10 + 1 + 3 unequal charges on the sphere S² with the Coulomb repulsion 1/r

14 classical particles lie on the unit sphere in ℝ³: 10 of kind A with charge q = 1, 1 of kind B with charge q = 2 and 3 of kind C with charge q = 10. A pair at chord distance r has the energy qq′ times 1/r. Enclose the lowest total energy E₀.

Bounds are rounded outwards (lower ones down, upper ones up). Unless stated otherwise, gaps come from the printed bounds.

With t = x·y = 1 − r²/2, two unit charges have f(t) = 1/(2 − 2t)^(1/2). The zonal polynomials of S² are P₁ = t, P₂ = (3t² − 1)/2, P₃ = (5t³ − 3t)/2, P₄ = (35t⁴ − 30t² + 3)/8, … By the addition theorem, Σ_ij z_i z_j P_k(t_ij) ≥ 0 for any weights z.

First take z = q. Then any h = Σ c_k P_k ≤ f with c₁, c₂, … ≥ 0 gives E₀ ≥ [1764c₀ − 314h(1)]/2, as Σq = 42 and Σq² = 314. That is the Delsarte–Yudin problem for M = 882/157 ≈ 5.618 equal particles. If their low multipoles vanished, a particle's partners would have Σ t^j = M⟨t^j⟩ − 1, with the uniform average ⟨t^j⟩, that is −1, 0.8726, −1, … The best h of degree m touches f at the nodes t of their Gauss or Radau rule, with weights w, and proves 157 Σ w f. The table uses the unrounded t and w.
m | t (w) | f(t) | lower bound
1 | −0.217 (4.62) | 0.6411 | 464.7
2 | −1 (0.87), −0.035 (3.75) | 0.5000, 0.6950 | 477.2

A single h touches f at the same t for all pairs, whatever their charges. Instead give pairs of the kinds a and b their own h_ab = c_ab + Σ G_k[a, b] P_k ≤ f. If the matrices G_k are positive semidefinite, each multipole term T_k = ½ Σ_ij q_i q_j G_k[a_i, a_j] P_k(t_ij) is nonnegative, and E is a constant plus Σ_pairs qq′(f − h_ab) + Σ T_k. A certificate of degree 3, checked in interval arithmetic, is
h_AA = 0.81578 + 0.6076 P₁ + 0.4145 P₂ + 0.2531 P₃
h_AB = 0.82277 + 0.5817 P₁ + 0.3711 P₂ + 0.1943 P₃
h_AC = 0.79298 + 0.4295 P₁ + 0.1754 P₂ + 0.0402 P₃
h_BC = 0.78498 + 0.4112 P₁ + 0.1571 P₂ + 0.0309 P₃
h_CC = 0.73554 + 0.3037 P₁ + 0.0743 P₂ + 0.0065 P₃
The lone B has no pair of its own, and G_k[B, B] = 0.557, 0.3323, 0.1492. The G_k pass an exact positivity test, with determinants 5.5×10⁻⁹, 3.7×10⁻¹¹, 7.6×10⁻¹⁰. The constant is qq′c_ab for each pair, less ½q² Σ_k G_k[a, a] for each particle:
E₀ ≥ 45 × 0.81578 + 20 × 0.82277 + 300 × 0.79298 + 60 × 0.78498 + 300 × 0.73554 − 5 × 1.2752 − 2 × 1.0385 − 150 × 0.3845 = 492.6923.

Semidefinite programs give the best certificates. The middle columns are the dual optimum's nearest shell with at least 0.05 partners, as t (partners), and are uncertified.
degree | A around A | A around B | A around C | B around C | C around C | lower bound | seconds
1 | 0.123 (9) | 0.1 (10) | −0.109 (10) | −0.139 (1) | −0.403 (2) | 469.1 | 0.09
2 | 0.479 (7.52) | 0.447 (5.32) | 0.124 (7.79) | 0.073 (0.95) | −0.415 (2) | 486.6 | 0.1
3 | 0.68 (5) | 0.63 (5.12) | 0.169 (7.44) | 0.101 (0.82) | −0.42 (2) | 492.74 | 0.2
4 | 0.715 (4.23) | 0.659 (4.21) | 0.219 (6.99) | 0.138 (0.79) | −0.406 (1.89) | 494.69 | 0.2
6 | 0.78 (2.33) | 0.699 (3.3) | 0.314 (6.41) | 0.178 (0.7) | −0.474 (1.76) | 497.057 | 0.4
10 | 0.773 (2.22) | 0.704 (3.45) | 0.335 (5.99) | 0.182 (0.63) | −0.403 (1.15) | 497.304 | 0.7
18 | 0.773 (2.22) | 0.704 (3.45) | 0.335 (5.99) | 0.182 (0.63) | −0.403 (1.15) | 497.304 | 1.5

The best of 800 numerical descents (point group Cs) has its nearest pairs in these ranges (up to four in a row).
pairs | t (partners) | energy of all such pairs
A around A | 0.82 to 0.73 (2.4), 0.39 to 0.35 (0.8), 0.27 to 0.26 (0.4), 0.15 (0.4) | 39.0595
A around B | 0.74 to 0.72 (3), 0.37 (1), 0.19 (2), 0.1 (1) | 17.9351
A around C | 0.35 to 0.29 (5), 0.2 (0.67), −0.18 to −0.24 (1.67), −0.31 (0.67) | 222.8232
B around C | 0.17 (0.67), −0.78 (0.33) | 41.6467
C around C | −0.33 (1.33), −0.74 (0.67) | 176.1013
So 497.304 ≤ E₀ ≤ 497.566. Relative to the correlation energy (the 227.4 saved over random positions), the gap is 9.0% with a single h of degree 2, and with matrices 13% at degree 1, 4.8% at 2, 2.1% at 3, 1.3% at 4, 0.22% at 6, 0.12% at 10 and 0.12% at 18.

From unrounded values, the last gap comes from T₁ (25%), f − h on AC pairs (17%), f − h on BC pairs (10%), f − h on AA pairs (10%) and other terms, each no larger (38% in all). In the degree-18 certificate, the top eigenvectors of G₁, G₂, …, times the charges, weight a C 6.46, 3.59, 1.01, −0.81, −1.53, −0.99, 0.57 times as much as an A, against the charge ratio 10.